A one-dimensional cluster ABCD with contact forces

The real line holds one particle A of mass 3, one particle B of mass 3, one particle C of mass 1 and a fixed centre D. H = Σpᵢ²/2mᵢ + Σgᵢⱼδ(xᵢ − xⱼ) over six pairs (ħ = 1), where g(AB) = 0, g(AC) = −2, g(AD) = 0, g(BC) = −1, g(BD) = −4 and g(CD) = −1. Is ABCD stable, and where is the bottom E of its spectrum?

Decimal bounds, including those on the margin of stability, are rounded outwards (lower ones down, upper ones up). Percentages come from the printed bounds.

A pair of reduced mass μ has the cusp exp(−κ|x|), with κ = −μg: κ(AB) = 0 × 3/2 = 0, κ(AC) = 2 × 3/4 = 3/2, κ(AD) = 0 × 3 = 0, κ(BC) = 1 × 3/4 = 3/4, κ(BD) = 4 × 3 = 12 and κ(CD) = 1 × 1 = 1. So AC is bound at −½ × 3/2 × 2 = −3/2, BC is bound at −½ × 3/4 × 1 = −3/8, BD is bound at −½ × 12 × 4 = −24 and CD is bound at −½ × 1 × 1 = −1/2.

Share each particle's kinetic energy equally among its attractive pairs (one for A, two for B, three for C), which then have reduced masses μ(AC) = 3/2, μ(BC) = 2, μ(BD) = 6 and μ(CD) = 3. That gives E ≥ −Σμg²/2 = −107/2 = −53.5000.

Barta: E is at least the least Hψ/ψ of any positive ψ. The product ψ of the six cusps cancels every δ, and decays in each gap at the rate a = Σκ of the pairs spanning it. With vᵢ = −∂ᵢ ln ψ/mᵢ, the twelve orderings up to reflection have
ordering | a | v | Hψ/ψ = −Σ½mv² | probability
ABCD | 3/2, 57/4, 13 | −1/2, −17/4, 5/4, 0 | −113/4 | 0.0285
ABDC | 3/2, 57/4, 13/4 | −1/2, −17/4, 0, 13/4 | −131/4 | 0.1139
ACBD | 3/2, 7/4, 13 | −1/2, −1/4, −15/4, 0 | −43/2 | 0.2318
ACDB | 3/2, 7/4, 51/4 | −1/2, −1/4, 0, 17/4 | −55/2 | 0.2364
ADBC | 3/2, 29/2, 13/4 | −1/2, 0, 15/4, 13/4 | −107/4 | 0.1119
ADCB | 3/2, 29/2, 51/4 | −1/2, 0, 7/4, 17/4 | −29 | 0.0285
BACD | 51/4, 57/4, 13 | −17/4, −1/2, 5/4, 0 | −113/4 | 0.0033
BADC | 51/4, 57/4, 13/4 | −17/4, −1/2, 0, 13/4 | −131/4 | 0.0134
BCAD | 51/4, 29/2, 13 | −17/4, −7/4, 1/2, 0 | −29 | 0.0033
BDAC | 51/4, 7/4, 13/4 | −17/4, 0, −1/2, 13/4 | −131/4 | 0.1091
CABD | 13/4, 7/4, 13 | −13/4, 1/2, −15/4, 0 | −107/4 | 0.1070
CBAD | 13/4, 29/2, 13 | −13/4, −15/4, 1/2, 0 | −107/4 | 0.0129
The least value, in ABDC, BADC and BDAC, proves E ≥ −131/4 = −32.7500. The probabilities go as 1/Πa, and averaging with their unrounded values gives E ≤ −11989/440 ≤ −27.2477.

The v need not be a gradient. Squaring ∂ᵢ + mᵢvᵢ proves E ≥ −max Σ½mv² whenever the separation speeds of two neighbours, before and after their exchange, add up to at least −2g: 0 for AB, 4 for AC, 0 for AD, 2 for BC, 8 for BD and 2 for CD. The centre D keeps v = 0. The optimum rounds to this, with v reversed and negated in mirror images.
ordering | v | Σ½mv²
ABCD | −0.64, −4.29, 0.6, 0 | 28.40055
ABDC | −0.48, −4.05, 0, 2.6 | 28.32935
ACBD | −1.81, −1.02, −3.91, 0 | 28.3665
ACDB | −1.42, −0.68, 0, 4.09 | 28.34795
ADBC | −0.5, 0, 3.95, 3.03 | 28.3692
ADCB | −0.54, 0, 1.32, 4.24 | 28.275
BACD | −4.26, −0.61, 1.05, 0 | 28.3308
BADC | −3.95, −0.38, 0, 3.05 | 28.2716
BCAD | −4.18, −1.8, 0.54, 0 | 28.266
BDAC | −4, 0, −0.38, 2.88 | 28.3638
CABD | −2.88, 0.33, −4, 0 | 28.31055
CBAD | −3.45, −3.83, 0.5, 0 | 28.3296
In ABDC, for instance, AB has −3.57 + 3.57 = 0 with BADC, BD has 4.05 + 3.95 = 8 with ADBC and DC has 2.6 − 0.6 = 2 with ABCD. Hence E ≥ −28.40055.

For an upper bound, let the rate in a gap depend freely on the two groups that it separates: a = 2.6 for A–BCD, 12.5 for B–ACD, 3 for C–ABD, 14.7 for D–ABC, 14.9 for AB–CD, 3.1 for AC–BD and 14.6 for AD–BC.
ordering | probability, rounded to sum to 1 | v | Σ½mv² | contacts Σga
ABCD | 0.0295 | −13/15, −4.1, 0.2, 0 | 26.36 | −14.9 − 14.7 = −29.6
ABDC | 0.1443 | −13/15, −4.1, 0, 3 | 30.84 | −59.6 − 3 = −62.6
ACBD | 0.1416 | −13/15, −0.5, −58/15, 0 | 23.68 | −5.2 − 3.1 − 58.8 = −67.1
ACDB | 0.1665 | −13/15, −0.5, 0, 25/6 | 27.29 | −5.2 − 3.1 − 50 = −58.3
ADBC | 0.1473 | −13/15, 0, 58/15, 3 | 28.05 | −58.4 − 3 = −61.4
ADCB | 0.0354 | −13/15, 0, 2.1, 25/6 | 29.37 | −14.6 − 12.5 = −27.1
BACD | 0.0061 | −25/6, −0.8, 0.2, 0 | 27.02 | −29.8 − 14.7 = −44.5
BADC | 0.0300 | −25/6, −0.8, 0, 3 | 31.50 | −3
BCAD | 0.0062 | −25/6, −2.1, −1/30, 0 | 28.25 | −12.5 − 29.2 = −41.7
BDAC | 0.1443 | −25/6, 0, 1/30, 3 | 30.54 | −50 − 6 = −56
CABD | 0.1227 | −3, −1/30, −58/15, 0 | 26.93 | −6 − 58.8 = −64.8
CBAD | 0.0261 | −3, −58/15, −1/30, 0 | 26.93 | −3
The unrounded entries give E ≤ −27.8540, and sums of 3, 8 and 24 such functions give −27.9108, −27.9708 and −27.9943 (1.1 s).

Against E ≤ −27.9943, relative gaps are 91% for shared kinetic energy, 17% for Barta and 1.2% for the unrounded v, whose bound is −28.3430 (70 ms). Uncertified, the optimum's multipliers (and the trial state) give probability 0.171 (0.162) to ADBC, 0.187 (0.161) to ABDC and 0.116 (0.152) to ACDB, the trial state's three likeliest orderings, while ⟨δ⟩ is 1.23 (1.62) for AB, 1.99 (1.82) for AC, 1.23 (1.68) for AD, 2.18 (1.97) for BC, 12.07 (12.06) for BD and 2.26 (2.08) for CD.

The same bound on the fragments gives thresholds of at least −25.8431 for A + BCD, −51/2 for AC + BD, at least −24.0001 for C + ABD, at least −2.5489 for B + ACD, at least −2.1466 for D + ABC, −1/2 for AB + CD and −3/8 for AD + BC. So ABCD is stable, by at least 2.1512, or about 7.7% of |E|.